The order of the low levels of He₂H³⁺ (line, R = 1.25 bohr)

Two electrons move in the continuum around fixed nuclei: He(1), H and He(2) lie on a line in that order, with spacing R, where R = 1.25. In atomic units Ĥ = h₁ + h₂ + 1/r₁₂, with h = −∇²/2 − 2/r_He(1) − 1/r_H − 2/r_He(2). Energies omit the nuclear repulsion, 2·2/1.25 + 4/2.5 = 4.8. The point group is D∞h, of whose rotations about the z axis only multiples of 45° are used to sort the states. Levels are numbered 1¹Σg⁺, 2¹Σg⁺, … in each sector. How much of their order can be proved?

Bounds are rounded outwards (lower ones down, upper ones up). Gaps come from the printed numbers.

The states of h below −0.65 are counted by the eigenvalues above 1 of its Birman–Schwinger kernel. Expanding that in 1950 Sturmians, with a bound on the rest, shows that eigenvalue number 28 is at most 0.969, so there are only 27: 5×σg + 4×σu + 3×πu + 2×πg + 2×δg + δu + φu. Gaussian orbitals |i⟩ approximate those, and 2×πu + 3×σg + 2×σu + πg + δg more allow for correlation. Bounds on their residuals prove h ≥ Σ eᵢ|i⟩⟨i| − 0.65(1 − P), where P projects on all 40. These are the main ones used below, with their radius about the centre of charge, their mean inverse distance from each kind of centre (which shows where they sit) and their e:

orbital | √⟨r²⟩ | ⟨1/r_He(1)⟩ | ⟨1/r_H⟩ | e
1σg | 1.22 | 1.10 | 1.14 | −3.887
1σu | 1.43 | 1.29 | 0.80 | −3.492
2σg | 1.50 | 0.92 | 1.17 | −2.205
1πu | 1.81 | 0.57 | 0.70 | −1.923
3σg | 2.5 | 0.49 | 0.52 | −1.540
1πg | 2.4 | 0.53 | 0.51 | −1.390
2σu | 3.0 | 0.48 | 0.42 | −1.334
1δg | 2.8 | 0.38 | 0.43 | −1.129

Without repulsion a configuration has its bare energy, the sum of its e. A state with an electron outside P is only known to lie above −3.887 − 0.65 = −4.537, a ceiling on every bound from these orbitals. Bazley's projection restores part of the repulsion: by Cauchy–Schwarz, 1/r₁₂ is at least the operator that is (Q r₁₂ Q)⁻¹ on a set Q of configurations and 0 elsewhere, so that replacement lowers every level. Here Q holds all 1600 products, and the true Ĥ in the same space gives upper bounds (21 s). Each gap is relative to the level's distance below the one-electron ion at −3.886.

level | leading configuration (uncertified) | its bare energy | lower | upper | gap
1¹Σg⁺ | (1σg)² 86% | −3.887 − 3.887 = −7.774 | −7.070 | −7.053 | 0.54%
1³Σu⁺ | 1σg 1σu 99% | −3.887 − 3.492 = −7.379 | −6.904 | −6.898 | 0.20%
1¹Σu⁺ | 1σg 1σu 94% | −3.887 − 3.492 = −7.379 | −6.352 | −6.286 | 2.8%
2¹Σg⁺ | (1σu)² 78% | −3.492 − 3.492 = −6.984 | −6.156 | −6.100 | 2.5%
1³Σg⁺ | 1σg 2σg 98% | −3.887 − 2.205 = −6.092 | −5.490 | −5.477 | 0.82%
1³Πu | 1σg 1πu 97% | −3.887 − 1.923 = −5.810 | −5.300 | −5.292 | 0.57%
3¹Σg⁺ | 1σg 2σg 84% | −3.887 − 2.205 = −6.092 | −5.254 | −5.187 | 5.1%
1¹Πu | 1σg 1πu 93% | −3.887 − 1.923 = −5.810 | −5.236 | −5.218 | 1.4%
2³Σu⁺ | 1σu 2σg 97% | −3.492 − 2.205 = −5.697 | −5.136 | −5.121 | 1.2%
2³Σg⁺ | 1σg 3σg 96% | −3.887 − 1.540 = −5.427 | −5.025 | −5.018 | 0.62%
4¹Σg⁺ | 1σg 3σg 90% | −3.887 − 1.540 = −5.427 | −4.994 | −4.978 | 1.5%
1¹Πg | 1σu 1πu 62% | −3.492 − 1.923 = −5.415 | −4.970 | −4.964 | 0.56%
1³Πg | 1σu 1πu 71% | −3.492 − 1.923 = −5.415 | −4.950 | −4.943 | 0.66%
2¹Σu⁺ | 1σu 2σg 52% | −3.492 − 2.205 = −5.697 | −4.939 | −4.892 | 4.7%
3³Σu⁺ | 1σg 2σu 90% | −3.887 − 1.334 = −5.221 | −4.867 | −4.861 | 0.62%
3¹Σu⁺ | 1σg 2σu 54% | −3.887 − 1.334 = −5.221 | −4.843 | −4.821 | 2.4%
2³Πg | 1σg 1πg 67% | −3.887 − 1.390 = −5.277 | −4.794 | −4.780 | 1.6%
2¹Πg | 1σg 1πg 54% | −3.887 − 1.390 = −5.277 | −4.736 | −4.707 | 3.5%
1³Δg | 1σg 1δg 94% | −3.887 − 1.129 = −5.016 | −4.656 | −4.646 | 1.3%
1¹Δg | 1σg 1δg 93% | −3.887 − 1.129 = −5.016 | −4.654 | −4.643 | 1.5%
4³Σu⁺ | 1σu 3σg 90% | −3.492 − 1.540 = −5.032 | −4.621 | −4.613 | 1.1%

The same calculation puts every other level at −4.595 or above, so exactly 7·1 + 4·2 + 6·3 + 4·6 = 57 states lie lower, counting each level's spin and spatial degeneracy. The proved order is 1¹Σg⁺ < 1³Σu⁺ < 1¹Σu⁺ < 2¹Σg⁺ < 1³Σg⁺ < 1³Πu < {3¹Σg⁺, 1¹Πu} < 2³Σu⁺ < 2³Σg⁺ < 4¹Σg⁺ < 1¹Πg < 1³Πg < 2¹Σu⁺ < 3³Σu⁺ < 3¹Σu⁺ < 2³Πg < 2¹Πg < {1³Δg, 1¹Δg} < 4³Σu⁺, with overlapping enclosures in braces. Repulsion puts 1³Πg below 2¹Σu⁺, although 1σu 1πu starts 0.282 above 1σu 2σg.

Separate Temple–Lehmann bounds with correlated Gaussians narrow 1¹Σg⁺ to [−7.05463831, −7.05463057], 1³Σu⁺ to [−6.89908131, −6.89907846], 1¹Σu⁺ to [−6.29324645, −6.29323871] and 2¹Σg⁺ to [−6.105855, −6.105812].

Where one configuration makes up at least half of both a triplet and a singlet of the same symmetry, the best of these enclosures test Hund's rule. The means are those of the pure configuration in each spin:

configuration | levels | ⟨r₁₂⟩ | ⟨1/r₁₂⟩ | singlet − triplet | lower level
1σg 1σu | 1³Σu⁺, 1¹Σu⁺ | 2.26, 1.11 | 0.492, 1.22 | [0.60583201, 0.60584260] | triplet
1σg 2σg | 1³Σg⁺, 3¹Σg⁺ | 1.81, 1.65 | 0.639, 0.951 | [0.223, 0.303] | triplet
1σg 1πu | 1³Πu, 1¹Πu | 2.13, 1.92 | 0.547, 0.668 | [0.056, 0.082] | triplet
1σu 2σg | 2³Σu⁺, 2¹Σu⁺ | 2.15, 1.56 | 0.590, 0.917 | [0.182, 0.244] | triplet
1σg 3σg | 2³Σg⁺, 4¹Σg⁺ | 2.67, 2.63 | 0.433, 0.495 | [0.024, 0.047] | triplet
1σu 1πu | 1³Πg, 1¹Πg | 2.17, 2.13 | 0.539, 0.593 | [−0.027, −0.014] | singlet
1σg 2σu | 3³Σu⁺, 3¹Σu⁺ | 3.04, 3.02 | 0.397, 0.450 | [0.018, 0.046] | triplet
1σg 1πg | 2³Πg, 2¹Πg | 2.48, 2.45 | 0.483, 0.535 | [0.044, 0.087] | triplet
1σg 1δg | 1³Δg, 1¹Δg | 2.91, 2.90 | 0.396, 0.405 | [−0.008, 0.013] | undecided